H beside a point charge of −0.25 at a separation of 15, lowest π state: a moment bootstrap for the energy, and which identities to add

An electron moves around two fixed point charges on the z axis: A, of charge 1, at z = −7.5, and B, of charge −0.25, at z = 7.5. Its distances are a from A and b from B. E is the lowest level with angular momentum 1 about the z axis. In atomic units, without the constant Coulomb energy between A and B,
  H = −∇²/2 + V, with V = 1/(4b) − 1/a.
A large variational calculation gives E ≈ −0.108858 (computed), and the continuum for this symmetry starts at 0. The task is to prove a lower bound without a basis set.

The configurations are |a − b| ≤ 15 ≤ a + b. Let c = (a² + b² − 225)/(2ab), the cosine of the angle between the directions to A and B. The lowest state is unique and has no nodes beyond those that its symmetry forces, so it is χ times a function of a and b, where χ = x + iy. As ∇²χ = 0, ∇²(χf) = χΔf, where Δf = ∇²f + 2∇χ·∇f/χ. Then
  |∇a|² = 1, |∇b|² = 1, ∇a·∇b = c, Δa = 4/a, Δb = 4/b.

Let ψ be the lowest state, ⟨X⟩ the mean of X with weight |ψ|², and g = ∇ ln(ψ/χ). For any function f, ⟨f(H − E)⟩ = 0, which after integrating by parts reads
  ⟨f|g|²/2 + f(V − E) − Δf/4⟩ = 0.
For any vector field Y, integrating by parts gives
  ⟨Y·g + div Y/2⟩ = 0,
where div includes the weight |χ|², so that div(h∇v) = ∇h·∇v + hΔv. Here Y and ∇f must stay bounded near the charges, have no jumps, and grow at most like a power, so that no boundary term is left. The bootstrap keeps a few of these identities, forgets that they come from a wave function, and allows any probability distribution of the configuration and of g that satisfies them. The bound is the lowest energy of any allowed distribution. An identity that this distribution already satisfies can't improve it alone. One that it violates may not either, if other distributions tie with it. To prove a bound, add the identities with multipliers, so that f and Y become sums. Completing the square in g gives
  ⟨f(V − E) − Δf/4 + div Y/2 − |Y|²/(2f)⟩ ≤ 0, provided that f ≥ 0.
So if the function in these brackets is nowhere negative with E₀ in place of E, then (E − E₀)⟨f⟩ ≥ 0, and E ≥ E₀. “Proved” means that this was verified rigorously for all configurations by Bernstein subdivision. Proved bounds are rounded down, and the gaps and their percentages come from the bounds and E as printed. Limits are for ε → 0⁺, and a vanishing probability can still add to a mean that is large there. The distributions are rounded, so they meet even the kept identities only to within about 3% of their terms.

Each round scans a list of 28 simple identities for single additions, taking each f with its matching Y. It also looks for groups, by adding all the identities up to some degree and, if they gain, dropping the least useful in turn. It sets aside additions that gain too little, are numerically doubtful, or would bring more than 6 new identities or 17 in all. Of the rest it keeps the one with the largest estimate of ln(old gap/new gap)/(n + 1), even if another has a better bound. Here n is the number of identities added, and the gap is to the computed E. Any other additions shown are picked afterwards, and only if their bounds are worse and don't nearly tie. The tests on the distributions also come afterwards, and play no part in the choice.

Start with (1), (2) and (3):
  (1) f = 1: ⟨|g|²⟩/2 + ⟨1/b⟩/4 − ⟨1/a⟩ − E = 0.
  (2) Y = ∇a: ⟨∇a·g⟩ + 2⟨1/a⟩ = 0.
  (3) Y = ∇b: ⟨∇b·g⟩ + 2⟨1/b⟩ = 0.
With f = 1 and Y = 0.502∇a − 0.018∇b, E ≥ −0.1172 is proved, which leaves a gap of 0.0083 to the computed E.
The allowed distribution with the lowest energy is about this one (computed), which no wave function has:
  probability 0.58 at a = 1/ε, b = 1/ε + 15 (far away, on the axis, on the side of A), with g = −0.502∇a + 0.018∇b
  probability 0.42 at a = 1.68, b = 13.32 (between A and B, on the side of A), with g = −0.502∇a + 0.018∇b

Round 1. Some of the candidate identities, tested on this distribution with E = −0.1172:
  (4) f = b: ⟨b|g|²⟩/2 − ⟨1/b⟩ + 1/4 − ⟨b/a⟩ − E⟨b⟩ = 0.
    Here the left side tends to +∞.
Adding identities to those kept so far would give (computed):
  (4): E ≥ −0.1092
Keep (4). With f = 1 + 0.0037b and Y = 0.5288∇a − 0.0085∇b, E ≥ −0.10917 is proved, which leaves a gap of 0.00031.
The allowed distribution with the lowest energy is about this one (computed), which no wave function has:
  probability 0.914 at a = 4.43, b = 16.18 (on the side of A), with g = −0.499∇a + 0.008∇b
  probability 0.086 at a = 2.05, b = 12.95 (between A and B, on the side of A), with g = −0.505∇a + 0.0081∇b

Round 2. Some of the candidate identities, tested on this distribution with E = −0.10917:
  (5) Y = a∇a: ⟨a∇a·g⟩ + 5/2 = 0.
    Here the left side is −2.10 + 2.50 ≈ 0.40.
  (6) Y = b∇b: ⟨b∇b·g⟩ + 5/2 = 0.
    Here the left side is −2.21 + 2.50 ≈ 0.29.
  (7) Y = a∇b: ⟨a∇b·g⟩ + 2⟨a/b⟩ + ⟨c⟩/2 = 0.
    Here the left side is −0.672 + 0.528 + 0.137 ≈ −0.007.
Adding identities to those kept so far would give (computed):
  (5): E ≥ −0.10907
  (6): E ≥ −0.10913
  (7): no gain (meaning under about 1% of what is left to gain)
Keep (5). With f = 1 + 0.0043b and Y = (0.53243 + 0.00026a)∇a − 0.0087∇b, E ≥ −0.10908 is proved, which leaves a gap of 0.00022.
The allowed distribution with the lowest energy is about this one (computed), which no wave function has:
  probability 0.792 at a = 5.85, b = 15.9 (on the side of A), with g = −0.5∇a + 0.0081∇b
  probability 0.11 at a = 2.2, b = 17.2 (on the axis, on the side of A), with g = −0.496∇a + 0.0081∇b
  probability 0.098 at a = 1.55, b = 13.45 (between A and B, on the side of A), with g = −0.504∇a + 0.0082∇b

Round 3. Some of the candidate identities, tested on this distribution with E = −0.10908:
  (8) Y = b∇a: ⟨b∇a·g⟩ + 2⟨b/a⟩ + ⟨c⟩/2 = 0.
    Here the left side is −7.86 + 7.73 + 0.14 ≈ 0.01.
  (9) f = b²: ⟨b²|g|²⟩/2 − 5/2 − ⟨b²/a⟩ + ⟨b⟩/4 − E⟨b²⟩ = 0.
    Here the left side is 31.0 − 2.5 − 60.5 + 4.0 + 27.3 ≈ −0.7.
  (10) Y = b²∇a: ⟨b²∇a·g⟩ + 2⟨b²/a⟩ + ⟨bc⟩ = 0.
    Here the left side is −125 + 121 + 5 ≈ 1.
  (11) Y = b²∇b: ⟨b²∇b·g⟩ + 3⟨b⟩ = 0.
    Here the left side is −38.6 + 47.4 ≈ 8.8.
  (12) Y = ab∇a: ⟨ab∇a·g⟩ + 5⟨b⟩/2 + ⟨ac⟩/2 = 0.
    Here the left side is −39.7 + 39.5 + 0.8 ≈ 0.6.
  (13) f = ab: ⟨ab|g|²⟩/2 − ⟨a/b⟩ − ⟨b/a⟩ + ⟨a⟩/4 − ⟨b⟩ − ⟨c⟩/2 − E⟨ab⟩ = 0.
    Here the left side is 9.9 − 0.3 − 3.9 + 1.3 − 15.8 − 0.1 + 8.7 ≈ −0.2.
  (7) as above.
    Here the left side is −0.775 + 0.634 + 0.138 ≈ −0.003.
  (14) f = a: ⟨a|g|²⟩/2 − ⟨1/a⟩ − 1 + ⟨a/b⟩/4 − E⟨a⟩ = 0.
    Here the left side is 0.62 − 0.25 − 1.00 + 0.08 + 0.55 ≈ 0.00.
Adding identities to those kept so far would give (computed):
  (8), (9), (10), (11), (12) and (13): E ≥ −0.108958
  (7): no gain
  (7) and (14): no gain
Keep (8), (9), (10), (11), (12) and (13). Leaving one of them out would give, for example (computed):
  (8), (9), (10), (11) and (12) alone: E ≥ −0.109017
  (8), (9), (10), (11) and (13) alone: E ≥ −0.108999
With f = 1 + 0.03074b + 0.00087ab − 0.000857b² and Y = (0.56044 + 0.00193a + 0.01b + 0.00033ab − 0.00031b²)∇a + (−0.00658 − 0.000014b²)∇b, E ≥ −0.108961 is proved, which leaves a gap of 0.00010.
The allowed distribution with the lowest energy is about this one (computed), which no wave function has:
  probability 0.652 at a = 4.56, b = 17.23 (on the side of A), with g = −0.503∇a + 0.008∇b
  probability 0.21 at a = 8, b = 14 (on the side of A), with g = −0.509∇a + 0.0069∇b
  probability 0.11 at a = 2.85, b = 12.15 (between A and B, on the side of A), with g = −0.511∇a + 0.0068∇b
  probability 0.028 at a = 0.65, b = 14.35 (between A and B, on the side of A), with g = −0.506∇a + 0.0074∇b
  probability 1.4ε² at a = 1/ε, b = 1/ε + 15 (far away, on the axis, on the side of A), with g = −1.54∇a + 1.08∇b
  probability 1.3ε² at a = 1/ε + 15, b = 1/ε (far away, on the axis, on the side of B), with g = −1.54∇a + 1.08∇b

Round 4. Some of the candidate identities, tested on this distribution with E = −0.108961:
  (15) f = a²: ⟨a²|g|²⟩/2 − 5/2 + ⟨a²/b⟩/4 − ⟨a⟩ − E⟨a²⟩ = 0.
    Here the left side is 3.82 − 2.50 + 0.46 − 4.98 + 3.33 ≈ 0.13.
  (16) Y = a²∇a: ⟨a²∇a·g⟩ + 3⟨a⟩ = 0.
    Here the left side is −15.3 + 15.0 ≈ −0.3.
  (17) Y = a²∇b: ⟨a²∇b·g⟩ + 2⟨a²/b⟩ + ⟨ac⟩ = 0.
    Here the left side is −5.66 + 3.64 + 1.68 ≈ −0.34.
  (18) f = b³: ⟨b³|g|²⟩/2 − 9⟨b⟩/2 − ⟨b³/a⟩ + ⟨b²⟩/4 − E⟨b³⟩ = 0.
    Here the left side tends to +∞.
  (19) Y = b³∇a: ⟨b³∇a·g⟩ + 2⟨b³/a⟩ + 3⟨b²c⟩/2 = 0.
    Here the left side tends to −∞.
  (20) Y = b³∇b: ⟨b³∇b·g⟩ + 7⟨b²⟩/2 = 0.
    Here the left side tends to −∞.
  (14) as above.
    Here the left side is 0.63 − 0.25 − 1.00 + 0.08 + 0.54 ≈ 0.00.
  (7) as above.
    Here the left side is −0.808 + 0.639 + 0.140 ≈ −0.029.
  (21) Y = ab∇b: ⟨ab∇b·g⟩ + 5⟨a⟩/2 + ⟨bc⟩/2 = 0.
    Here the left side is −15.6 + 12.5 + 2.7 ≈ −0.4.
Adding identities to those kept so far would give (computed):
  (15), (16) and (17): E ≥ −0.108954
  (18), (19) and (20): E ≥ −0.108874
  (7) and (14): E ≥ −0.108954
  (21): no gain
Keep (18), (19) and (20). With f = 1 + 0.031698b + 0.00006ab − 0.001475b² + 0.00002b³ and Y = (0.599251 + 0.000779a + 0.0036b − 0.000255b² + 0.000003b³)∇a + (−0.011104 − 0.0000105b² + 0.0000004b³)∇b, E ≥ −0.1088744 is proved, which leaves a gap of 0.000016.
The allowed distribution with the lowest energy is about this one (computed), which no wave function has:
  probability 0.363 at a = 2.42, b = 15.48 (on the side of A), with g = −0.5∇a + 0.01∇b
  probability 0.34 at a = 6.4, b = 14.5 (on the side of A), with g = −0.503∇a + 0.0099∇b
  probability 0.22 at a = 7.2, b = 19.7 (on the side of A), with g = −0.494∇a + 0.01∇b
  probability 0.056 at a = 4.15, b = 10.85 (between A and B, on the side of A), with g = −0.513∇a + 0.0099∇b
  probability 0.021 at a = 6.3, b = 21.3 (on the axis, on the side of A), with g = −0.492∇a + 0.0099∇b

Round 5. Some of the candidate identities, tested on this distribution with E = −0.1088744:
  (21) as above.
    Here the left side is −15.1 + 12.5 + 2.7 ≈ 0.1.
  (6) as above.
    Here the left side is −2.49 + 2.50 ≈ 0.01.
  (16) as above.
    Here the left side is −14.5 + 15.0 ≈ 0.5.
Adding identities to those kept so far would give (computed):
  (21): no gain
  (6): E ≥ −0.1088696
  (16): E ≥ −0.1088736
Keep (6). With f = 1 + 0.35871b + 0.00013ab − 0.02133b² + 0.000413b³ and Y = (0.741617 + 0.001934a + 0.1497b − 0.00001ab − 0.00951b² + 0.00019b³)∇a + (0.12471 − 0.02b + 0.000666b² − 0.000002b³)∇b, E ≥ −0.1088699 is proved, which leaves a gap of 0.000012.
One more round was tried, but did not end in a better proved bound.

With 15 identities, the gap is 0.14% of the first one, and 0.011% of the binding energy.